Two-sided bounds on the π ionization energies of acridone

Acridone, C₁₃H₉NO, has the SMILES O=c1c2ccccc2[nH]c2ccccc12, whose order numbers its heavy atoms. It is held planar, with these (y, z) in Å and their images under y → −y: O1 (0, 2.75), C2 (0, 1.51), C3 (1.25, 0.73), C4 (2.50, 1.38), C5 (3.68, 0.66), C6 (3.64, −0.75), C7 (2.42, −1.42), C8 (1.22, −0.69), N9 (0, −1.34). Hydrogens lie on the outer bisectors, with C–H = 1.09 Å and N–H = 1.01 Å. Ĥ is the Coulomb Hamiltonian of 8 of its 16 valence π electrons (94 electrons in all are frozen) in 8 orbitals: π₅² π₆² π₇² π₈² of Hartree–Fock (RHF) in 6-31G, and the lowest 4 of the 7 virtual π combinations closest to the STO-3G space. Its rounded integrals define a finite-basis problem, not the continuum one. Energies are in eV, with totals counted from E(RHF) = −626.641 Eh. The Fock levels are π₅ −9.68 (15% each on C14 and C4), π₆ −9.56 (17% on O1), π₇ −9.32 (17% each on C15 and C3), π₈ −7.84 (21% on N9), π₉ 3.74 (21% on C2), π₁₀ 5.27 (16% each on C10 and C8), π₁₁ 6.00 (17% each on C14 and C4) and π₁₂ 6.91 (15% each on C10 and C8). Percentages are uncertified weights of orbitals on atoms and, below, of vectors in excitations i → a of the RHF determinant (only the largest are listed).

ψ is the lowest of 900 ¹A₁ states (in C₂v). Bound the vertical ionization energies I₁ ≤ I₂ ≤ …, counted within each symmetry, to ²B₁ and ²A₂ states of C₁₃H₉NO⁺ in the same orbitals, with trial spaces of up to n + 1 holes and n particles (1h, 2h1p, …) and sharp floors under higher levels. Bounds are rounded outwards. Widths are taken from the printed bounds; other table entries, intermediate steps and diagnostics use unrounded values.

As exceptions, the intervals for I + ε and comparisons between bounds come from the printed numbers. In the tables, the Ritz value θ₁ is an upper bound, and so is rounded up.

A converged Temple bound fixes ψ's energy at −1.4394. Counted from there, Ritz values θ_j are upper bounds on I_j. Let W be the Gram matrix of their residuals, with W₁₁ = σ₁². Let β_m be level m + 1, rounded down after an untimed diagonalization and proved by a Cholesky factorization, so that I_(m+1) ≥ β_m. If θ_m < β_m, the eigenvalues of the m×m matrix θ_j δ_jk − W_jk/√((β_m − θ_j)(β_m − θ_k)) are lower bounds on I₁ to I_m (Lehmann; Temple for m = 1).

²B₁ has 1176 states, beginning with 92% π₈ hole, 91% π₆ hole, 37% π₈² → π₉ and 35% π₈² → π₉, and β₁ = 9.57, β₂ = 14.30 and β₃ = 14.87. The bare π₈ hole has θ = 7.837 + 1.439, and 16% of its variance is from 2h1p terms; its largest part is 8.8% π₅ π₇ π₈ → π₁₀ π₁₁. At 3h2p, θ₁ = 7.932, θ₂ = 9.644, W₁₁ = 2.258, W₂₂ = 2.233 and |W₁₂| = 0.2694. Temple gives I₁ ≥ 7.932 − 2.258/(9.57 − 7.932) ≈ 6.55. For m = 2 the diagonal is 7.932 − 2.258/6.368 = 7.58 and 9.644 − 2.233/4.656 = 9.16, and the coupling 0.2694/√(6.368×4.656) = 0.0495, so I₁ ≥ 7.57 and I₂ ≥ 9.16.
space | size | ms | θ₁ | σ₁ | I₁ ≥ (m = 1) | I₁ ≥ (m = 2) | I₁ ≥ (m = 3) | I₂ without β₁
1h | 2 | 2 | 9.28 | 5.06 | −77.90 | 3.26 | – | [4.29, 11.00]
2h1p | 34 | 2 | 8.93 | 4.57 | −23.24 | 4.80 | – | [5.10, 10.66]
3h2p | 206 | 3 | 7.94 | 1.50 | 6.55 | 7.57 | – | [9.16, 9.65]
4h3p | 588 | 17 | 7.90 | 1.14 | 7.11 | 7.69 | 7.71 | [9.35, 9.62]
5h4p | 970 | 78 | 7.8643 | 0.215 | 7.8369 | 7.8569 | 7.8575 | [9.5651, 9.5738]
6h5p | 1142 | 120 | 7.8637 | 0.134 | 7.8530 | 7.8608 | 7.8610 | [9.5695, 9.5733]
At 1h, m = 2 is 14 times as tight as Temple.

²A₂ has 1176 states, beginning with 92% π₇ hole, 92% π₅ hole, 24% π₈² → π₁₀ and 39% π₈² → π₁₀, and β₁ = 9.85, β₂ = 14.46 and β₃ = 15.43. The bare π₇ hole has θ = 9.320 + 1.439, and 6.8% of its variance is from 2h1p terms; its largest part is 7.2% π₅ π₇ π₈ → π₁₀ π₁₂. At 3h2p, Temple gives I₁ ≥ 9.536 − 1.390²/(9.85 − 9.536) ≈ 3.38.
space | size | ms | θ₁ | σ₁ | I₁ ≥ (m = 1) | I₁ ≥ (m = 2) | I₁ ≥ (m = 3) | I₂ without β₁
1h | 2 | 2 | 10.76 | 4.80 | – | 4.36 | – | [4.57, 11.13]
2h1p | 34 | 2 | 10.59 | 4.59 | – | 5.13 | – | [5.33, 10.89]
3h2p | 206 | 4 | 9.54 | 1.39 | 3.38 | 9.14 | −39.19 | [9.50, 9.92]
4h3p | 588 | 21 | 9.52 | 1.19 | 5.27 | 9.22 | 9.27 | [9.66, 9.89]
5h4p | 970 | 91 | 9.4772 | 0.198 | 9.3719 | 9.4692 | 9.4705 | [9.8495, 9.8556]
6h5p | 1142 | 120 | 9.4768 | 0.144 | 9.4209 | 9.4725 | 9.4732 | [9.8521, 9.8552]
At 4h3p, m = 3 is 17 times as tight as Temple. At 3h2p, m = 3 is 7.9 times looser than Temple.

The best bounds, including those from β, compare with Koopmans' theorem (ε is the Fock level, as rounded) as follows, for the distinct tabulated levels enclosed to within 2 eV:
state | largest part | I | width/I | Koopmans' −ε | I + ε
1 ²B₁ | 92% π₈ hole | [7.8610, 7.8637] | 0.034% | 7.84 | [0.0210, 0.0237]
1 ²A₂ | 92% π₇ hole | [9.4732, 9.4768] | 0.038% | 9.32 | [0.1532, 0.1568]
2 ²B₁ | 91% π₆ hole | [9.57, 9.5733] | 0.034% | 9.56 | [0.0100, 0.0133]
2 ²A₂ | 92% π₅ hole | [9.8521, 9.8552] | 0.031% | 9.68 | [0.1721, 0.1752]